3-state Potts model on the fcc lattice, with J₁, J₂, J₃, J₄ and J₅

The infinite fcc lattice consists of the integer points (x, y, z) with x + y + z even, with metric R² = x² + y² + z². Each site has one of 3 colours s, and H = Σ J δ(sᵢ, sⱼ), counting each pair once, with couplings labelled by symmetry class.

class | R² | example | pairs per site
1 | 2 | (0,0,0) to (1,1,0) | 6
2 | 4 | (0,0,0) to (2,0,0) | 3
3 | 6 | (0,0,0) to (2,1,1) | 12
4 | 8 | (0,0,0) to (2,2,0) | 6
5 | 10 | (0,0,0) to (3,1,0) | 12

Bound the ground-state energy per site, E₀, for (J₁, J₂, J₃, J₄, J₅) = (10, −4, 5, −3, 1), (−20, 5, 16, 9, 2), (12, 3, 4, 3, 1) and (−20, 3, 5, 5, 7).

With spatial averages P = ⟨δ(sᵢ, sⱼ)⟩, the energy per site is E = 6J₁P₁ + 3J₂P₂ + 12J₃P₃ + 6J₄P₄ + 12J₅P₅. An inequality that holds in every state of a small cluster can be averaged over all the cluster's symmetry images. That makes it a linear constraint on these moments in any configuration, periodic or not. Below, a, b, c, … are the values on a cluster's sites, in order, and brackets give the classes of their pairs. Each step adds a constraint that the last optimum violates, and minimizes E again. The steps were picked from a wider search, with the final certificate known.

For (10, −4, 5, −3, 1), E = 60P₁ − 12P₂ + 60P₃ − 18P₄ + 12P₅. Term by term, E ≥ −30 at the moments (P₁, P₂, P₃, P₄, P₅) = (0, 1, 0, 1, 0).
On the tetrahedron a (0,−1,−1), b (2,0,0), c (1,1,0), d (1,0,1) [bc, bd, cd in class 1; ab, ac, ad in 3], unit weights give ⟨Σ N²⟩ = 4 + 6P₁ + 6P₃ ≥ 4+1+1, or L₁ = −1 + 3P₁ + 3P₃ ≥ 0. Here N is the total weight of the sites of one colour, and 3 integers with a given sum have the least Σ N² when as equal as possible. It was −1 at the last optimum; now linear programming gives E ≥ −10 at (0, 1, 1/3, 1, 0).
On the tetrahedron a (0,0,0), b (3,1,0), c (3,0,1), d (0,1,1) [ad, bc in 1; ab, ac, bd, cd in 5], unit weights give ⟨Σ N²⟩ = 4 + 4P₁ + 8P₅ ≥ 4+1+1, or L₂ = −1 + 2P₁ + 4P₅ ≥ 0. It was −1; now E ≥ −9 at (1/3, 1, 0, 1, 1/12).
On (−2,0,0), (0,2,0), (1,0,1) [bc in 3; ab in 4; ac in 5], weights −1, 1, 1 give ⟨Σ N²⟩ = 3 + 2P₃ − 2P₄ − 2P₅ ≥ 1, or L₃ = 1 + P₃ − P₄ − P₅ ≥ 0. It was −1/12; now E ≥ −8 at (1/6, 1, 1/6, 1, 1/6).
The certificate is E + 8 = 16L₁ + 6L₂ + 12L₃ + 12(1 − P₂) + 6(1 − P₄), in which no term is negative. From above, a search of periodic cells suggests colour 1 at (0,0,0); colour 2 at (1,1,0); otherwise colour 3, with periods (2,0,0), (0,2,0), (0,0,2) (4-site cell). Per cell 4 of 24, 12 of 12, 8 of 48, 24 of 24 and 8 of 48 pairs are alike, which matches the optimum, so E₀ = −8.
Relative to the ordering energy (a uniformly random configuration’s energy minus this one’s), 34 + 8 = 42, the gap went 52%, 4.8%, 2.4%, 0, and dropping one constraint reopens it to 35% (L₁), 4.8% (L₂) or 2.4% (L₃). For general couplings the multipliers are 4J₁ − 4J₃ − 4J₅ on L₁, 6J₃ + 6J₅ − 3J₁ on L₂, 24J₃ + 12J₅ − 12J₁ on L₃, −3J₂ on (1 − P₂) and 12J₁ − 24J₃ − 6J₄ − 12J₅ on (1 − P₄). Varying J₃ alone, the proof holds for 9/2 ≤ J₃ ≤ 21/4.

For (−20, 5, 16, 9, 2), E = −120P₁ + 15P₂ + 192P₃ + 54P₄ + 24P₅. With L₁ to L₃, E ≥ −120 at (1, 0, 0, 0, 0).
On (0,0,0), (1,1,0), (−1,0,1) [ab, ac in 1; bc in 3], weights −1, 1, 1 give ⟨Σ N²⟩ = 3 − 4P₁ + 2P₃ ≥ 1, or L₄ = 1 − 2P₁ + P₃ ≥ 0. It was −1; now E ≥ −60 at (1/2, 0, 0, 0, 0).
On the centred triangle a (0,1,−1), b (−1,−1,0), c (0,0,0), d (1,0,1) [ac, bc, cd in 1; ab, ad, bd in 3], weights 1, 1, −1, 1 give ⟨Σ N²⟩ = 4 − 6P₁ + 6P₃ ≥ 1+1, or L₅ = 1 − 3P₁ + 3P₃ ≥ 0. It was −1/2; now E ≥ −38 at (1/3, 0, 0, 0, 1/12).
On the regular tetrahedron a (0,0,0), b (2,2,0), c (2,0,2), d (0,2,2) [all pairs in class 4], unit weights give ⟨Σ N²⟩ = 4 + 12P₄ ≥ 4+1+1, or L₆ = −1 + 6P₄ ≥ 0. It was −1; now E ≥ −29 at (1/3, 0, 0, 1/6, 1/12).
On a (0,0,0), b (2,0,0), c (1,1,0), d (0,2,0), e (2,2,0), f (1,1,2) [ac, bc, cd, ce in 1; ab, ad, be, cf, de in 2; af, bf, df, ef in 3; ae, bd in 4], weights 1, 1, −1, 1, 1, 1 give ⟨Σ N²⟩ = 6 − 8P₁ + 6P₂ + 8P₃ + 4P₄ ≥ 4+1+1, or L₇ = −4P₁ + 3P₂ + 4P₃ + 2P₄ ≥ 0. It was −1; now E ≥ −24 at (1/3, 1/3, 0, 1/6, 1/12).
On a (1,0,−1), b (0,1,−1), c (1,−1,0), d (0,0,0), e (2,0,0), f (−1,1,0), g (0,2,0), k (0,−1,1), l (−1,0,1), m (2,1,1), o (1,2,1), p (0,0,2), r (1,1,2) [ab, ac, ad, ae, bd, bf, bg, cd, ce, ck, df, dk, dl, em, fg, fl, go, kl, kp, lp, mo, mr, or, pr in 1; de, dg, dp in 2; af, ag, ak, am, bc, be, bl, bo, cl, cm, cp, dm, do, dr, ek, eo, er, fk, fo, fp, gl, gm, gr, kr, lr, mp, op in 3; al, ao, bk, bm, cf, cr, eg, ep, fr, gp, km, lo in 4; ap, ar, bp, br, cg, co, ef, el, fm, gk, ko, lm in 5], weights 1, 1, 1, −1, 1, 1, 1, 1, 1, 1, 1, 1, 1 give ⟨Σ N²⟩ = 13 + 24P₁ − 6P₂ + 42P₃ + 24P₄ + 24P₅ ≥ 16+16+9, or L₈ = −14 + 12P₁ − 3P₂ + 21P₃ + 12P₄ + 12P₅ ≥ 0. It was −8; now E ≥ −8 at (1/3, 1/3, 0, 1/6, 3/4).
On a (1,0,−1), b (0,1,−1), c (2,1,−1), d (1,2,−1), e (0,0,0), f (2,0,0), g (1,1,0), k (0,2,0), l (2,2,0), m (1,0,1), o (0,1,1), p (2,1,1), r (1,2,1) [ab, ac, ae, af, ag, bd, be, bg, bk, cd, cf, cg, cl, dg, dk, dl, eg, em, eo, fg, fm, fp, gk, gl, gm, go, gp, gr, ko, kr, lp, lr, mo, mp, or, pr in 1; ad, am, bc, bo, cp, dr, ef, ek, fl, kl, mr, op in 2; ak, al, ao, ap, bf, bl, bm, br, ce, ck, cm, cr, de, df, do, dp, ep, er, fo, fr, km, kp, lm, lo in 3; ar, bp, co, dm, el, fk in 4], weights 1, 1, 1, 1, 1, 1, −2, 1, 1, 1, 1, 1, 1 give ⟨Σ N²⟩ = 16 + 24P₂ + 48P₃ + 12P₄ ≥ 16+9+9, or L₉ = −3 + 4P₂ + 8P₃ + 2P₄ ≥ 0. It was −4/3; now E ≥ −7 at (1/2, 1/3, 1/6, 1/6, 7/24).
The certificate is E + 7 = 40L₅ + (11/4)L₆ + 6L₇ + 2L₈ + (3/4)L₉. Take colour 1 at (0,0,0), (3,1,0), (0,3,1), (0,0,2); colour 2 at (2,0,0), (1,3,0), (0,2,2), (0,1,3); otherwise colour 3, with periods (1,0,1), (0,4,0), (3,2,−3) (12-site cell). Per cell 36 of 72, 12 of 36, 30 of 144, 12 of 72 and 42 of 144 pairs are alike, and the moments are (1/2, 1/3, 5/24, 1/6, 7/24), so −7 ≤ E₀ ≤ 1. The gap, 40·(1/8) + 6·(1/6) + 2·(7/8) + (3/4)·(1/3) = 8, comes from L₅ = 1/8, L₇ = 1/6, L₈ = 7/8 and L₉ = 1/3. The search did not close it.
Relative to the ordering energy, 55 − 1 = 54, the gap went 224%, 113%, 72%, 56%, 46%, 17%, 15%, and dropping one constraint widens it to 48% (L₅), 20% (L₆), 21% (L₇), 37% (L₈) or 17% (L₉). The simpler choice of colour 1 where z ≡ 0 mod 3; colour 2 for 1; otherwise colour 3 (3-site cell) has moments (1/3, 2/3, 0, 1/3, 2/3), so the certificate's nonzero terms are L₆ = 1, L₇ = 4/3 and L₉ = 1/3, and it lies (11/4)·1 + 6·(4/3) + (3/4)·(1/3) = 11 above the lower bound.

For (12, 3, 4, 3, 1), E = 72P₁ + 9P₂ + 48P₃ + 18P₄ + 12P₅. With L₁ to L₉, E ≥ 24 at (0, 0, 1/3, 1/6, 5/12).
On the regular tetrahedron a (0,0,0), b (1,1,0), c (1,0,1), d (0,1,1) [all pairs in class 1], unit weights give ⟨Σ N²⟩ = 4 + 12P₁ ≥ 4+1+1, or L₁₀ = −1 + 6P₁ ≥ 0. It was −1; now E ≥ 67/2 at (1/6, 7/54, 1/6, 31/54, 1/6).
On the tetrahedron a (2,1,−1), b (0,0,0), c (0,2,0), d (2,1,1) [ad, bc in 2; ab, ac, bd, cd in 3], unit weights give ⟨Σ N²⟩ = 4 + 4P₂ + 8P₃ ≥ 4+1+1, or L₁₁ = −1 + 2P₂ + 4P₃ ≥ 0. It was −2/27, but (1/6, 1/6, 1/6, 1/2, 1/4) still reaches 67/2.
On the centred hexagon a (0,1,−1), b (1,2,−1), c (0,0,0), d (1,1,0), e (2,2,0), f (1,0,1), g (2,1,1) [ab, ac, ad, bd, be, cd, cf, de, df, dg, eg, fg in 1; ae, af, bc, bg, cg, ef in 3; ag, bf, ce in 4], unit weights give ⟨Σ N²⟩ = 7 + 24P₁ + 12P₃ + 6P₄ ≥ 9+4+4, or L₁₂ = −5 + 12P₁ + 6P₃ + 3P₄ ≥ 0. It was −1/2; now E ≥ 35 at (1/6, 0, 1/4, 1/2, 1/6).
On a (1,0,−1), b (1,−1,0), c (2,0,0), d (−1,1,0), e (0,2,0), f (−1,0,1), g (0,1,1), k (1,2,1), l (0,0,2), m (1,1,2) [ab, ac, bc, de, df, dg, eg, ek, fg, fl, gk, gl, gm, km, lm in 1; ad, ae, ag, bf, bg, bl, cg, ck, cm, dk, dl, ef, em, fm, kl in 3; af, ak, bd, bm, ce, cl, dm, el, fk in 4; al, am, be, bk, cd, cf in 5], weights 1, 1, 1, 1, 1, 1, 2, 1, 1, 1 give ⟨Σ N²⟩ = 13 + 42P₁ + 36P₃ + 18P₄ + 12P₅ ≥ 16+16+9, or L₁₃ = −14 + 21P₁ + 18P₃ + 9P₄ + 6P₅ ≥ 0. It was −1/2; now E ≥ 36 at (1/6, 0, 1/4, 1/2, 1/4).
On a (1,0,−1), b (0,1,−1), c (1,−1,0), d (0,0,0), e (2,0,0), f (−1,1,0), g (1,1,0), k (0,2,0), l (0,−1,1), m (−1,0,1), o (1,0,1), p (0,1,1), r (2,1,1), s (1,2,1), t (0,0,2), u (1,1,2) [ab, ac, ad, ae, ag, bd, bf, bg, bk, cd, ce, cl, co, df, dg, dl, dm, do, dp, eg, eo, er, fk, fm, fp, gk, go, gp, gr, gs, kp, ks, lm, lo, lt, mp, mt, op, or, ot, ou, ps, pt, pu, rs, ru, su, tu in 1; ao, bp, cg, de, dk, dt, fg, gu, lp, mo, os, pr in 2; af, ak, al, ap, ar, bc, be, bm, bo, bs, cm, cp, cr, ct, dr, ds, du, el, ep, es, eu, fl, fo, fs, ft, gl, gm, gt, km, ko, kr, ku, lu, mu, rt, st in 3; am, as, bl, br, cf, cu, ek, et, fu, kt, lr, ms in 4; at, au, bt, bu, ck, cs, ef, em, fr, kl, ls, mr in 5], unit weights give ⟨Σ N²⟩ = 16 + 96P₁ + 24P₂ + 72P₃ + 24P₄ + 24P₅ ≥ 36+25+25, or L₁₄ = −35 + 48P₁ + 12P₂ + 36P₃ + 12P₄ + 12P₅ ≥ 0. It was −9; now E ≥ 85/2 at (1/6, 5/6, 1/6, 2/3, 1/4).
The certificate is E − 85/2 = L₁ + (1/5)L₈ + (7/10)L₁₀ + 2L₁₂ + (4/5)L₁₄. Take colour 1 where 6x + z ≡ 0, 1, 3, 10 mod 12; colour 2 for 2, 4, 5, 7; otherwise colour 3 (12-site cell). Per cell 12 of 72, 30 of 36, 24 of 144, 48 of 72 and 36 of 144 pairs are alike, which matches the optimum, so E₀ = 85/2.
Relative to the ordering energy, 53 − 85/2 = 21/2, the gap went 176%, 86%, 86%, 71%, 62%, 0, and dropping one constraint reopens it to 2.4% (L₁), 1.1% (L₁₀), 21% (L₁₂) or 62% (L₁₄). Dropping just L₈ costs nothing. As P₄ = 2/3 − (2/3)L₁ − (1/3)L₁₀ + (1/3)L₁₂, any configuration within ε of E₀ has 2/3 − (2/3)ε ≤ P₄ ≤ 2/3 + (1/6)ε.

For (−20, 3, 5, 5, 7), E = −120P₁ + 9P₂ + 60P₃ + 30P₄ + 84P₅. With L₁ to L₁₄, E ≥ −55 at (1, 0, 1, 1/6, 0).
On (0,0,0), (1,1,0), (2,2,0) [ab, bc in 1; ac in 4], weights 1, −1, 1 give ⟨Σ N²⟩ = 3 − 4P₁ + 2P₄ ≥ 1, or L₁₅ = 1 − 2P₁ + P₄ ≥ 0. It was −5/6; now E ≥ −48 at (2/3, 2/9, 1/3, 1/3, 0).
On a (2,1,−1), b (0,0,0), c (1,1,0), d (0,2,0), e (2,1,1) [ac, bc, cd, ce in 1; ae, bd in 2; ab, ad, be, de in 3], weights 1, 1, −2, 1, 1 give ⟨Σ N²⟩ = 8 − 16P₁ + 4P₂ + 8P₃ ≥ 1+1, or L₁₆ = 3 − 8P₁ + 2P₂ + 4P₃ ≥ 0. It was −5/9; now E ≥ −1589/34 at (61/102, 37/102, 9/34, 10/51, 0).
On a (1,0,−1), b (0,1,−1), c (0,−2,0), d (−2,0,0), e (0,0,0), f (1,0,1), g (0,1,1) [ab, ae, be, ef, eg, fg in 1; af, bg, ce, de in 2; ac, ag, bd, bf, cf, dg in 3; cd in 4; ad, bc, cg, df in 5], weights 1, 1, 1, 1, −1, 1, 1 give ⟨Σ N²⟩ = 7 − 4P₁ + 12P₃ + 2P₄ + 8P₅ ≥ 4+4+1, or L₁₇ = −1 − 2P₁ + 6P₃ + P₄ + 4P₅ ≥ 0. It was −7/17; now E ≥ −91/2 at (2/3, 1/2, 1/3, 1/3, 0).
On a (0,0,0), b (1,1,0), c (3,1,0), d (0,2,0) [ab, bd in 1; ad, bc in 2; ac, cd in 5], weights 1, −1, 1, 1 give ⟨Σ N²⟩ = 4 − 4P₁ + 4P₅ ≥ 1+1, or L₁₈ = 1 − 2P₁ + 2P₅ ≥ 0. It was −1/3; now E ≥ −387/10 at (47/80, 3/10, 11/40, 7/40, 7/80).
On the centred square a (0,0,0), b (2,0,0), c (1,1,0), d (0,2,0), e (2,2,0) [ac, bc, cd, ce in 1; ab, ad, be, de in 2; ae, bd in 4], weights 1, 1, −2, 1, 1 give ⟨Σ N²⟩ = 8 − 16P₁ + 8P₂ + 4P₄ ≥ 1+1, or L₁₉ = 3 − 8P₁ + 4P₂ + 2P₄ ≥ 0. It was −3/20; now E ≥ −999/26 at (31/52, 9/26, 7/26, 5/26, 5/52).
On a cluster of 11 sites, optimized weights (not listed), checked on all 3¹¹ states, give L₂₀ = 8 − 24P₁ + P₂ + 8P₃ + 10P₄ + 14P₅ ≥ 0. It was −7/13; now E ≥ −3417/92 at (107/184, 27/92, 49/184, 11/46, 15/184).
The certificate is E + 3417/92 = (435/184)L₁₆ + (21/4)L₁₇ + (1365/92)L₁₈ + (87/184)L₁₉ + (219/92)L₂₀. Take colour 1 at (−2,0,0), (0,0,0), (−1,0,1), (−2,0,2), (0,4,2), (0,2,4); colour 2 at (0,2,0), (0,4,0), (0,1,1), (0,3,1), (0,2,2), (0,1,5); otherwise colour 3, with periods (1,−1,0), (3,2,3), (4,3,−3) (18-site cell). Per cell 66 of 108, 18 of 54, 66 of 216, 30 of 108 and 30 of 216 pairs are alike, and the moments are (11/18, 1/3, 11/36, 5/18, 5/36), so −3417/92 ≤ E₀ ≤ −32. The gap, (21/4)·(4/9) + (1365/92)·(1/18) + (219/92)·(5/6) = 473/92, comes from L₁₇ = 4/9, L₁₈ = 1/18 and L₂₀ = 5/6. The search did not close it.
Relative to the ordering energy, 21 + 32 = 53, the gap went 43%, 30%, 28%, 25%, 13%, 12%, 9.7%, and dropping one constraint widens it to 10% (L₁₆), 13% (L₁₇), 17% (L₁₈), 9.8% (L₁₉) or 12% (L₂₀). The simpler choice of colour 1 at (0,0,0), (0,−1,1), (0,1,1), (0,0,2); colour 2 at (0,−2,0), (1,−1,0), (0,2,2), (0,1,3); otherwise colour 3, with periods (1,0,1), (2,4,−2), (−2,4,2) (16-site cell) has moments (31/48, 3/8, 17/48, 1/3, 7/48), so the certificate's nonzero terms are L₁₇ = 3/4 and L₂₀ = 13/12, and it lies (21/4)·(3/4) + (219/92)·(13/12) = 1199/184 above the lower bound.

The searches whose results were kept took 50 s.